Two-electron density-matrix bounds for carbonyl selenide (OCSe), (12e, 10o)

The model geometry is linear, with these bond lengths in Å: C–O 1.15; C–Se 1.71. H is the Coulomb Hamiltonian of 12 electrons in the 10 natural orbitals of a ¹A₁ CASSCF/cc-pVDZ solution, with 18 inner orbitals (11 a₁, 1 a₂, 3 b₁, 3 b₂) kept full. This finite model is defined by its integrals in double precision, and its lower bounds say nothing about the continuum.

Orbitals (C2v labels; main atomic weights):
1 (b₁), 2 (b₂): π(C–Se); Se 4p 76%, C 2p 23%
3 (a₁): σ(C–O); O 2p 55%, C 2s 30%
4 (a₁): σ(C–Se); Se 4p 37%, C 2p 35%
5 (b₁), 6 (b₂): π(C–O); O 2p 74%, C 2p 17%
7 (b₁), 8 (b₂): π*(C–O, C–Se); C 2p 58%, O 2p 23%
9 (a₁): σ*(C–O, C–Se); C 2s 43%, Se 4p 38%
10 (a₁): σ*(C–O, C–Se); C 2p 40%, Se 4p 14%, O 2p 13%, non-valence 13%

The determinant Φ with occupations |2222220000⟩ lies at −2512.5572 hartree. E is H's lowest singlet eigenvalue, in millihartree (mEh) from there, and −E will be called the correlation energy. How closely does each positivity condition bound E, and what does it forbid?

Energy bounds are rounded outwards (lower ones down, upper ones up). The gaps and percentages that follow come from the printed numbers, and are rounded down where marked ≥.

⟨H⟩ is linear in the one- and two-electron density matrices (the moments), so its minimum under conditions that every state obeys is a lower bound, here certified in interval arithmetic. The minimizing moments are called the optimum. With annihilators a, occupations n = a†a and their total N, ⟨B†B⟩ ≥ 0 for any linear combination B of monomials aa (D), a†a† (Q) or a†a (G). For aaa (T1) or a†aa (T2), the three-electron terms cancel in ⟨B†B + BB†⟩ ≥ 0. The moments are spin-invariant, and obey the sum rules ⟨X(N − 12)⟩ = ⟨XS_z⟩ = 0 for X = 1 or a†a. So the 12 electrons form 21 singlet and 45 triplet pairs, and the 8 holes 10 and 18. The 755 distinct moments fill blocks of these sizes.
operators | A₁ | A₂ | B₁ | B₂
D, Q, spin 0 | 22 | 9 | 12 | 12
D, Q, spin 1 | 12 | 9 | 12 | 12
G, spin 0 | 34 | 18 | 24 | 24
G, spin 1 | 34 | 18 | 24 | 24
T1, spin 1/2 | 92 | 72 | 83 | 83
T1, spin 3/2 | 28 | 36 | 28 | 28
T2, spin 1/2 | 280 | 216 | 252 | 252
T2, spin 3/2 | 120 | 108 | 111 | 111

H couples Φ by V = 238 mEh to a function with occupations |2222111100⟩ that lies Δ = 1362 above it, so those two alone reach about Δ/2 − √(V² + Δ²/4) = −40. Full CI (3,588 ¹A₁ functions) gives a state Ψ with the leading weights |2222220000⟩ 0.916, |2222111100⟩ 0.016, |2222022000⟩ 0.0092, |2222200200⟩ 0.0092, |1221221010⟩ 0.0042, |2121220110⟩ 0.0042 and occupations 1.982, 1.982, 1.980, 1.971, 1.954, 1.954, 0.064, 0.064, 0.032, 0.018. Ψ proves E ≤ −162.946 and is numerically exact, so a lower bound's gap to that is its own slack. Among cheaper upper bounds, CISD (97 functions) gives −147.2, CISDT (473 functions) gives −153.6 and CISDTQ (1,435 functions) gives −162.10.

In the ladder, Pauli caps each spin orbital at one electron. An eigenvalue is the least value of a condition's mean square over B with coefficients of norm 1, and the last column has those below −10⁻⁵ of the next two conditions, at each optimum.
conditions | E ≥ | gap | gap over −E | seconds | eigenvalues
D | −13039 | 12876.054 | 7902% | 0.7 | Q −5.0, G −30
D+Pauli | −10260 | 10097.054 | 6197% | 0.6 | Q −1.0, G −10
DQ | −1073 | 910.054 | 559% | 0.6 | G −1.5, T1 −0.35
DG | −204.4 | 41.454 | 25% | 1.0 | Q −0.060, T1 −0.053
DQG | −183.1 | 20.154 | 12% | 1.2 | T1 −0.0069, T2 −0.010
DQG+T1 | −174.94 | 11.994 | 7.4% | 2.7 | T2 −0.0086
DQG+T2 | −164.091 | 1.145 | 0.70% | 14 | –
DQG+T1+T2 | −164.091 | 1.145 | 0.70% | 16 | –

D alone lets orbital 4 [σ(C–Se)] hold 5.38 electrons, and Pauli closes 22% of the D gap.

The D+Pauli optimum violates Q, for example on orbital 4 [σ(C–Se)]. For B = a†₄↑a†₄↓, B†B = (1−n₄↑)(1−n₄↓) = 1 − n₄↑ − n₄↓ + n₄↑n₄↓ has the mean 0.005 in Ψ, but −0.978 in that optimum. In all, Q closes 91% of the D+Pauli gap. Imposing this inequality alone gives E ≥ −10213, or 0.5% of the gain from Q.

The DQ optimum violates G, for example on orbitals 1, 2 [π(C–Se)] and 7, 8 [π*(C–O, C–Se)]. Take B₁ = a†₂↓a₈↓ and B₂ = a†₁↑a₇↑.
rounded mean of | Ψ | DQ
B₁†B₁ = (1−n₂↓)n₈↓ = n₈↓ − n₂↓n₈↓ | 0.008 | −0.013
B₂†B₂ = (1−n₁↑)n₇↑ = n₇↑ − n₁↑n₇↑ | 0.008 | −0.013
B₁†B₂ = a†₈↓a₂↓a†₁↑a₇↑ = −a†₁↑a†₈↓a₇↑a₂↓ | 0.006 | −0.254
The last column's −0.013 for B₁ is already impossible, and the cross term makes it worse. For B = B₁ + B₂, ⟨B†B⟩ = −0.013 − 0.013 − 2×0.254 = −0.534, against 0.028 in Ψ. In all, G closes 98% of the DQ gap. Imposing this 2×2 block alone gains next to nothing. All of G on these 4 orbitals gives E ≥ −1060, or 1.5% of the gain from G.

The DG optimum violates Q, for example on orbitals 1, 2 [π(C–Se)]. Take B₁ = a†₁↑a†₁↓ and B₂ = a†₂↑a†₂↓.
rounded mean of | Ψ | DG
B₁†B₁ = (1−n₁↑)(1−n₁↓) = 1 − n₁↑ − n₁↓ + n₁↑n₁↓ | 0.003 | 0.001
B₂†B₂ = (1−n₂↑)(1−n₂↓) = 1 − n₂↑ − n₂↓ + n₂↑n₂↓ | 0.003 | 0.001
B₁†B₂ = a₁↓a₁↑a†₂↑a†₂↓ = a†₂↑a†₂↓a₁↓a₁↑ | 0.001 | −0.013
In the last column the cross term's size exceeds the Cauchy–Schwarz limit √(0.001×0.001) = 0.001. For B = B₁ + B₂, ⟨B†B⟩ = 0.001 + 0.001 − 2×0.013 = −0.024, against 0.008 in Ψ. In all, Q closes 51% of the DG gap. Imposing this 2×2 block alone gives E ≥ −204.2, or 0.9% of the gain from Q. All of Q on these 2 orbitals gives E ≥ −204.1, or 1.4% of that gain.

The DQG optimum violates T1, for example on orbitals 3 [σ(C–O)], 4 [σ(C–Se)] and 9, 10 [σ*(C–O, C–Se)]. Take B₁ = a₁₀↑a₉↓a₉↑, B₂ = a₁₀↑a₄↓a₄↑ and B₃ = a₁₀↑a₄↓a₃↑ (braces are anticommutators).
rounded mean of | Ψ | DQG
{B₁†, B₁} = n₉↑n₉↓n₁₀↑ + (1−n₉↑)(1−n₉↓)(1−n₁₀↑) = 1 − n₉↑ − n₉↓ − n₁₀↑ + n₉↑n₉↓ + n₉↑n₁₀↑ + n₉↓n₁₀↑ | 0.9660 | 0.9651
{B₂†, B₂} = n₄↑n₄↓n₁₀↑ + (1−n₄↑)(1−n₄↓)(1−n₁₀↑) | 0.0064 | 0.0036
{B₃†, B₃} = n₃↑n₄↓n₁₀↑ + (1−n₃↑)(1−n₄↓)(1−n₁₀↑) | 0.0049 | 0.0021
{B₁†, B₂} = [n₁₀↑ + (1−n₁₀↑)]a†₉↑a†₉↓a₄↓a₄↑ = a†₉↑a†₉↓a₄↓a₄↑ | −0.0467 | −0.0583
{B₁†, B₃} = [n₁₀↑ + (1−n₁₀↑)]a†₉↑a†₉↓a₄↓a₃↑ = a†₉↑a†₉↓a₄↓a₃↑ | 0.0097 | −0.0062
{B₂†, B₃} = [n₄↓n₁₀↑ − (1−n₄↓)(1−n₁₀↑)]a†₄↑a₃↑ = −(1 − n₄↓ − n₁₀↑)a†₄↑a₃↑ | −0.0035 | −0.0037
For B = B₁ + 10B₂ + 8B₃, the last column gives ⟨B†B + BB†⟩ = 0.9651 + 100×0.0036 + 64×0.0021 − 20×0.0583 − 16×0.0062 − 160×0.0037 = −0.3977, against 0.5808 in Ψ. In all, T1 closes 40% of the DQG gap. Imposing this 3×3 block alone gives E ≥ −182.72, or 4.7% of the gain from T1. All of T1 on these 4 orbitals gives E ≥ −181.90, or 15% of that gain.

The DQG optimum violates T2, for example on orbitals 3 [σ(C–O)], 4 [σ(C–Se)] and 9, 10 [σ*(C–O, C–Se)]. Take B₁ = a†₄↓a₁₀↑a₉↑, B₂ = a†₉↓a₁₀↑a₃↑ and B₃ = a†₉↓a₁₀↑a₄↑.
rounded mean of | Ψ | DQG
{B₁†, B₁} = (1−n₄↓)n₉↑n₁₀↑ + n₄↓(1−n₉↑)(1−n₁₀↑) = n₄↓ − n₄↓n₉↑ − n₄↓n₁₀↑ + n₉↑n₁₀↑ | 0.9665 | 0.9684
{B₂†, B₂} = n₃↑(1−n₉↓)n₁₀↑ + (1−n₃↑)n₉↓(1−n₁₀↑) | 0.0059 | 0.0046
{B₃†, B₃} = n₄↑(1−n₉↓)n₁₀↑ + (1−n₄↑)n₉↓(1−n₁₀↑) | 0.0056 | 0.0030
{B₁†, B₂} = −[n₁₀↑ + (1−n₁₀↑)]a†₉↑a†₉↓a₄↓a₃↑ = −a†₉↑a†₉↓a₄↓a₃↑ | −0.0097 | 0.0062
{B₁†, B₃} = −[n₁₀↑ + (1−n₁₀↑)]a†₉↑a†₉↓a₄↓a₄↑ = −a†₉↑a†₉↓a₄↓a₄↑ | 0.0467 | 0.0583
{B₂†, B₃} = [(1−n₉↓)n₁₀↑ − n₉↓(1−n₁₀↑)]a†₃↑a₄↑ = −(n₉↓ − n₁₀↑)a†₃↑a₄↑ | −0.0032 | −0.0035
For B = B₁ − 6B₂ − 11B₃, the last column gives ⟨B†B + BB†⟩ = 0.9684 + 36×0.0046 + 121×0.0030 − 12×0.0062 − 22×0.0583 − 132×0.0035 = −0.3220, against 0.5231 in Ψ. In all, T2 closes 94% of the DQG gap. Imposing this 3×3 block alone gives E ≥ −182.88, or 1.2% of the gain from T2. All of T2 on these 4 orbitals gives E ≥ −181.74, or 7.2% of that gain.

The DQG+T1 optimum violates T2, for example on orbitals 2 [π(C–Se)], 5, 6 [π(C–O)] and 7, 8 [π*(C–O, C–Se)]. Take B₁ = a†₇↓a₆↑a₂↑, B₂ = a†₅↓a₆↑a₂↑ and B₃ = a†₅↓a₈↑a₂↑.
rounded mean of | Ψ | DQG+T1
{B₁†, B₁} = n₂↑n₆↑(1−n₇↓) + (1−n₂↑)(1−n₆↑)n₇↓ = n₇↓ + n₂↑n₆↑ − n₂↑n₇↓ − n₆↑n₇↓ | 0.94422 | 0.94248
{B₂†, B₂} = n₂↑(1−n₅↓)n₆↑ + (1−n₂↑)n₅↓(1−n₆↑) | 0.01653 | 0.01768
{B₃†, B₃} = n₂↑(1−n₅↓)n₈↑ + (1−n₂↑)n₅↓(1−n₈↑) | 0.00687 | 0.00605
{B₁†, B₂} = −[n₂↑n₆↑ − (1−n₂↑)(1−n₆↑)]a†₅↓a₇↓ = (1 − n₂↑ − n₆↑)a†₅↓a₇↓ | 0.00170 | 0.00164
{B₁†, B₃} = −[n₂↑ + (1−n₂↑)]a†₅↓a†₆↑a₈↑a₇↓ = −a†₅↓a†₆↑a₈↑a₇↓ | 0.06979 | 0.07502
{B₂†, B₃} = [n₂↑(1−n₅↓) − (1−n₂↑)n₅↓]a†₆↑a₈↑ = (n₂↑ − n₅↓)a†₆↑a₈↑ | 0.00247 | 0.00240
For B = B₁ + 2B₂ − 12B₃, the last column gives ⟨B†B + BB†⟩ = 0.94248 + 4×0.01768 + 144×0.00605 + 4×0.00164 − 24×0.07502 − 48×0.00240 = −0.02472, against 0.21290 in Ψ. In all, T2 closes 90% of the DQG+T1 gap. Imposing this 3×3 block alone gains next to nothing. All of T2 on these 5 orbitals gives E ≥ −174.73, or 1.9% of the gain from T2.

The optima's moments, here and above, are uncertified. In this selection, n with no arrow counts both spins, and S is an orbital's spin.
rounded mean of | Ψ | DQG+T1+T2 | DQG+T1 | DQG | DQ
n₁, n₂ | 1.982 | 1.981 | 1.975 | 1.975 | 1.554
n₃ | 1.980 | 1.980 | 1.978 | 1.975 | 1.724
n₄ | 1.971 | 1.970 | 1.969 | 1.966 | 1.681
n₅, n₆ | 1.954 | 1.953 | 1.947 | 1.946 | 1.641
n₇, n₈ | 0.064 | 0.066 | 0.074 | 0.077 | 0.646
n₉ | 0.032 | 0.033 | 0.041 | 0.043 | 0.597
n₁₀ | 0.018 | 0.018 | 0.020 | 0.022 | 0.319
a†₇↑a†₇↓a₅↓a₅↑ | −0.097 | −0.098 | −0.108 | −0.110 | −0.238
a†₉↑a†₉↓a₄↓a₄↑ | −0.047 | −0.047 | −0.052 | −0.058 | −0.150
a†₇↑a†₇↓a₁↓a₁↑ | −0.043 | −0.044 | −0.054 | −0.055 | −0.096
S₅·S₇ | −0.016 | −0.015 | −0.014 | −0.014 | −0.011
S₁·S₇ | −0.008 | −0.008 | −0.007 | −0.008 | 0.169

So −164.091 ≤ E ≤ −162.946. CISD provably holds at least 147.2/183.1 ≥ 80.3% of the correlation energy by DQG, and 147.2/164.091 ≥ 89.7% by DQG+T1+T2.